Sobolev-type inequalities for a cubic potential on the line

(a) A particle on the line has H = −d²/dx² + V with V = |x|³/2 + x² + |x|/4 (ħ²/2m = 1). E₀ is its lowest energy. Bound E₀ from below by integrals over the classically allowed region.
(b) As in (a), with V = |x|³/2 + x² + |x|.
(c) As in (a), with V = |x|³/2 + x² + 9|x|.

Bounds are rounded outwards (lower ones down, upper ones up), and integrals are rounded up. Gaps and percentages come from the rounded numbers as printed.

(a) The ground state has no node, so work among even states. By symmetry all formulas are written for x > 0.

On the line, a well −v binds with energy at most κ², where κ^(2p − 1) = Cₚ∫vᵖ, C₁ = 1/2, C₂ = 3/16 and C₃ = 5/36 (Keller's sharp form of Sobolev's inequality). V increases, so with μ = V(R) it is at least μ − v, where v = μ − V on |x| < R and 0 elsewhere.

With x = Rs, μ − V = a(1 − s³) + b(1 − s²) + k(1 − s), where a = R³/2, b = R² and k = R/4. With Iₚ = ∫vᵖ over (0, R), E₀ ≥ μ − (2CₚIₚ)^(2/(2p − 1)).

I₁ = R(3a/4 + 2b/3 + k/2) = 3R⁴/8 + 2R³/3 + R²/8. At R = 0.8, with each term rounded up, that is at most 0.1536 + 0.3414 + 0.08 = 0.575, so E₀ ≥ (1/2)·0.8³ + 0.8² + (1/4)·0.8 − (0.575)² = 6123/8000 > 0.7653.

I₂ = R(9a²/14 + 7ab/6 + 9ak/10 + 8b²/15 + 5bk/6 + k²/3) = 9R⁷/56 + 7R⁶/12 + 31R⁵/48 + 5R⁴/24 + R³/48. At R = 1.3, with each term rounded up, that is at most 1.009 + 2.816 + 2.398 + 0.596 + 0.046 = 6.865, so E₀ ≥ (1/2)·1.3³ + 1.3² + (1/4)·1.3 − ((3/8)·6.865)^(2/3) > 1.2351.

I₃ = R(81a³/140 + 67a²b/42 + 351a²k/280 + 59ab²/40 + 82abk/35 + 19ak²/20 + 16b³/35 + 11b²k/10 + 9bk²/10 + k³/4) = 81R¹⁰/1120 + 67R⁹/168 + 731R⁸/896 + 3R⁷/4 + 39R⁶/128 + 9R⁵/160 + R⁴/256. At R = 1.5, with each term rounded up, that is at most 4.18 + 15.34 + 20.91 + 12.82 + 3.48 + 0.43 + 0.02 = 57.18, so E₀ ≥ (1/2)·1.5³ + 1.5² + (1/4)·1.5 − ((5/18)·57.18)^(2/5) > 1.2899.

Upper bound. The mean energy of any trial state is at least E₀. The state ψ = e^(−a²x²/2) has ⟨xⁿ⁺²⟩/⟨xⁿ⟩ = (n + 1)/(2a²) and ⟨x⟩ = 1/(√π·a), and kinetic energy a²/2. So ⟨H⟩ = a²/2 + 1/(2√π·a³) + 1/(2a²) + 1/(4√π·a), which has a minimum near a = 1.17, and a = 7/6 gives E₀ ≤ 49/72 + 108/(343√π) + 18/49 + 3/(14√π) < 1.3465.

So 1.2899 ≤ E₀ ≤ 1.3465, a gap of 4.2% of the zero-point energy. Numerically (uncertified) E₀ ≈ 1.34580. On the same scale the lower bounds 0.7653, 1.2351 and 1.2899 miss it by 43%, 8.2% and 4.2%, and the upper by 0.052%.

(b) With x = Rs, μ − V = a(1 − s³) + b(1 − s²) + k(1 − s), where a = R³/2, b = R² and k = R.

I₁ = R(3a/4 + 2b/3 + k/2) = 3R⁴/8 + 2R³/3 + R²/2. At R = 0.7, with each term rounded up, that is at most 0.0901 + 0.2287 + 0.245 = 0.5638, so E₀ ≥ (1/2)·0.7³ + 0.7² + 0.7 − (0.5638)² > 1.04362.

I₂ = R(9a²/14 + 7ab/6 + 9ak/10 + 8b²/15 + 5bk/6 + k²/3) = 9R⁷/56 + 7R⁶/12 + 59R⁵/60 + 5R⁴/6 + R³/3. At R = 1.2, with each term rounded up, that is at most 0.576 + 1.742 + 2.447 + 1.728 + 0.576 = 7.069, so E₀ ≥ (1/2)·1.2³ + 1.2² + 1.2 − ((3/8)·7.069)^(2/3) > 1.58859.

I₃ = R(81a³/140 + 67a²b/42 + 351a²k/280 + 59ab²/40 + 82abk/35 + 19ak²/20 + 16b³/35 + 11b²k/10 + 9bk²/10 + k³/4) = 81R¹⁰/1120 + 67R⁹/168 + 1177R⁸/1120 + 57R⁷/35 + 63R⁶/40 + 9R⁵/10 + R⁴/4. At R = 1.5, with each term rounded up, that is at most 4.2 + 15.4 + 27 + 27.9 + 18 + 6.9 + 1.3 = 100.7, so E₀ ≥ (1/2)·1.5³ + 1.5² + 1.5 − ((5/18)·100.7)^(2/5) > 1.64704.

Upper bound. The state ψ = e^(−a²x²/2) has ⟨xⁿ⁺²⟩/⟨xⁿ⟩ = (n + 1)/(2a²) and ⟨x⟩ = 1/(√π·a), and kinetic energy a²/2. So ⟨H⟩ = a²/2 + 1/(2√π·a³) + 1/(2a²) + 1/(√π·a), which has a minimum near a = 1.24, and a = 5/4 gives E₀ ≤ 25/32 + 32/(125√π) + 8/25 + 4/(5√π) < 1.69704.

So 1.64704 ≤ E₀ ≤ 1.69704, a gap of 2.9% of the zero-point energy. Numerically (uncertified) E₀ ≈ 1.696784. On the same scale the lower bounds 1.04362, 1.58859 and 1.64704 miss it by 38%, 6.4% and 2.9%, and the upper by 0.015%.

(c) With x = Rs, μ − V = a(1 − s³) + b(1 − s²) + k(1 − s), where a = R³/2, b = R² and k = 9R.

I₁ = R(3a/4 + 2b/3 + k/2) = 3R⁴/8 + 2R³/3 + 9R²/2. At R = 0.5, with each term rounded up, that is at most 0.024 + 0.084 + 1.125 = 1.233, so E₀ ≥ (1/2)·0.5³ + 0.5² + 9·0.5 − (1.233)² > 3.292.

I₂ = R(9a²/14 + 7ab/6 + 9ak/10 + 8b²/15 + 5bk/6 + k²/3) = 9R⁷/56 + 7R⁶/12 + 55R⁵/12 + 15R⁴/2 + 27R³. At R = 0.9, with each term rounded up, that is at most 0.08 + 0.32 + 2.71 + 4.93 + 19.69 = 27.73, so E₀ ≥ (1/2)·0.9³ + 0.9² + 9·0.9 − ((3/8)·27.73)^(2/3) > 4.510.

I₃ = R(81a³/140 + 67a²b/42 + 351a²k/280 + 59ab²/40 + 82abk/35 + 19ak²/20 + 16b³/35 + 11b²k/10 + 9bk²/10 + k³/4) = 81R¹⁰/1120 + 67R⁹/168 + 797R⁸/224 + 11R⁷ + 387R⁶/8 + 729R⁵/10 + 729R⁴/4. At R = 1.2, with each term rounded up, that is at most 0.5 + 2.1 + 15.3 + 39.5 + 144.5 + 181.4 + 378 = 761.3, so E₀ ≥ (1/2)·1.2³ + 1.2² + 9·1.2 − ((5/18)·761.3)^(2/5) > 4.590.

Upper bound. The state ψ = e^(−a²x²/2) has ⟨xⁿ⁺²⟩/⟨xⁿ⟩ = (n + 1)/(2a²) and ⟨x⟩ = 1/(√π·a), and kinetic energy a²/2. So ⟨H⟩ = a²/2 + 1/(2√π·a³) + 1/(2a²) + 9/(√π·a), which has a minimum near a = 1.81, and a = 7/4 gives E₀ ≤ 49/32 + 32/(343√π) + 8/49 + 36/(7√π) < 4.649.

So 4.590 ≤ E₀ ≤ 4.649, a gap of 1.3% of the zero-point energy. Numerically (uncertified) E₀ ≈ 4.6267. On the same scale the lower bounds 3.292, 4.510 and 4.590 miss it by 29%, 2.5% and 0.79%, and the upper by 0.48%.